Is there a gap in a weighted Fredkin chain?

Each site of an infinite chain has the states |u⟩, |d⟩, and H = Σhᵢ, where hᵢ acts on 3 consecutive sites as P₁ + P₂ + P₃, with orthogonal projectors on
P₁: |udu⟩ − 3|uud⟩
P₂: 2|dud⟩ − 3|udd⟩
P₃: |uuu⟩
Bound Δ, the infimum of the positive spectrum over all finite defects and domain walls between zero-energy states.

All bounds are rounded outwards (lower ones down, upper ones up). The percentage width comes from the printed bounds, as does the percentage after “at least”, which is rounded down.

The moves conserve the count N(d). Up to period 3, the repeating pattern on which no term acts is d.

Upper bounds. H maps a finite defect in such patterns only to other shapes and positions of it, and any positive level among these is at least Δ (z is the Bloch phase per step, tried at ±1). A search of hundreds of defects for low levels gave this example:
- …ddd u ddd… only hops, in steps of 1. On it 13H = 13 − 6z − 6z⁻¹. At z = 1 this is 1/13.

On 4 sites, h₁+h₂ splits the strings on which it acts into connected classes:
uuuu: 2
uuud uudu uduu: [[19,−3,0], [−3,10,−3], [0,−3,1]]/10, characteristic polynomial (x − 1)(100x² − 200x + 1), eigenvalues (10 − 3√11)/10, 1, (10 + 3√11)/10
uudd udud: [[207,−99], [−99,53]]/130, characteristic polynomial 130x² − 260x + 9, eigenvalues 0.0352, 1.96
uddu duud dudu: [[90,0,−60], [0,117,−39], [−60,−39,53]]/130, characteristic polynomial x(65x² − 130x + 63), eigenvalues 0, (65 − √130)/65, (65 + √130)/65
uddd dudd ddud: [[9,−6,0], [−6,13,−6], [0,−6,4]]/13, eigenvalues 0, 7/13, 19/13
duuu: 1

On 5 sites, h₁+h₂+h₃ has these lowest classes:
uuuud uuudu uuduu uduuu: [[29,−3,0,0], [−3,20,−3,0], [0,−3,10,−3], [0,0,−3,11]]/10, characteristic polynomial (x − 2)(50x³ − 250x² + 346x − 137), eigenvalues 0.702, 1.30, 2, 2.99
uuudd uudud uuddu uduud ududu: [[337,−99,0,0,0], [−99,170,0,−39,0], [0,0,207,0,−99], [0,−39,0,130,−39], [0,0,−99,−39,66]]/130, eigenvalues 0.0335, 0.742, 1.26, 2.01, …
uuddd ududd uddud duudd dudud: [[207,−99,0,0,0], [−99,143,−60,0,0], [0,−60,130,0,−60], [0,0,0,207,−99], [0,0,−60,−99,93]]/130, eigenvalues 0.0269, 0.447, 1.23, 2.06, …
udduu duuud duudu duduu: [[90,0,0,−60], [0,247,−39,0], [0,−39,130,−39], [−60,0,−39,53]]/130, characteristic polynomial 1300x⁴ − 5200x³ + 6473x² − 2546x + 9, eigenvalues 0.00357, 0.833, 1.17, 2.00
udddu duddu dduud ddudu: [[90,−60,0,0], [−60,130,0,−60], [0,0,117,−39], [0,−60,−39,53]]/130, characteristic polynomial x(x − 1)(845x² − 1690x + 639), eigenvalues 0, (65 − √1030)/65, 1, (65 + √1030)/65
udddd duddd ddudd dddud: [[9,−6,0,0], [−6,13,−6,0], [0,−6,13,−6], [0,0,−6,4]]/13, characteristic polynomial x(x − 1)(169x² − 338x + 97), eigenvalues 0, (13 − 6√2)/13, 1, (13 + 6√2)/13
dduuu: 1

Lower bounds. Let εₘ be the least nonzero level of m consecutive terms with open ends. Terms more than 2 apart commute, so their products are ≥ 0, and ‖h‖ ≤ 1. Squaring the block and adding its translates, as Knabe did, then gives Δ ≥ (mεₘ − 2²)/(m − 2), which no length below makes positive. More flexibly, a semidefinite program makes Σᵢⱼhᵢhⱼ/(m − |i − j|) − γΣhᵢ/m + Y⊗1 − 1⊗Y ≥ 0 on the block, where Y acts on the excited states of m − 1 terms, within each class of strings that they connect. Over all translates Y cancels and only distant products are missing, so H² ≥ γH and Δ ≥ γ.
m | largest matrix | εₘ ≥ | in the class of | unknowns in Y | γ | seconds
3 | 5 | 0.00356 | udduu | 17 | fails (≈ −0.25) | 0.03
4 | 9 | 0.00315 | uddduu | 65 | 0.0440 | 0.1
5 | 14 | 0.00300 | udddduu | 219 | 0.0769230 | 0.2
6 | 28 | 0.00293 | uddddduu | – | not run | 0.05
7 | 48 | 0.00291 | udddddduu | – | not run | 0.06
8 | 90 | 0.00289 | uddddddduu | – | not run | 0.08
9 | 165 | 0.00289 | udddddddduu | – | not run | 0.2

What mattered at m = 5. Each version of that inequality is limited by a worst block state (uncertified), whose products at distance 0, 1, … add up to about the best γ, in units of its energy. With Y = 0 it has 2, 9, 21, 33, 35% of its energy on successive terms, whereas Y forces equal shares.
version | % of its energy in the leading parts of h | products by distance | γ
Y = 0 | P₂: 63, P₁: 37 | 1.000, −0.934, −0.341, 0.0004, ≈0 | none
no products beyond distance 2 | P₂: 69, P₁: 30, P₃: 1 | 1.000, −0.410, −0.621 | none
full | P₂: 100 | 1.0000, −0.9231, ≈0, ≈0, ≈0 | 0.0769230

So 0.0769230 ≤ Δ ≤ 1/13, a width of under 0.001% of the upper bound. The level ε₉ ≤ 0.00290, with ≈0, ≈0, ≈0, ≈0, <1, <1, <1, 50, 50% of its energy on successive terms, lies at least 96% below Δ: the ends put it inside the bulk gap.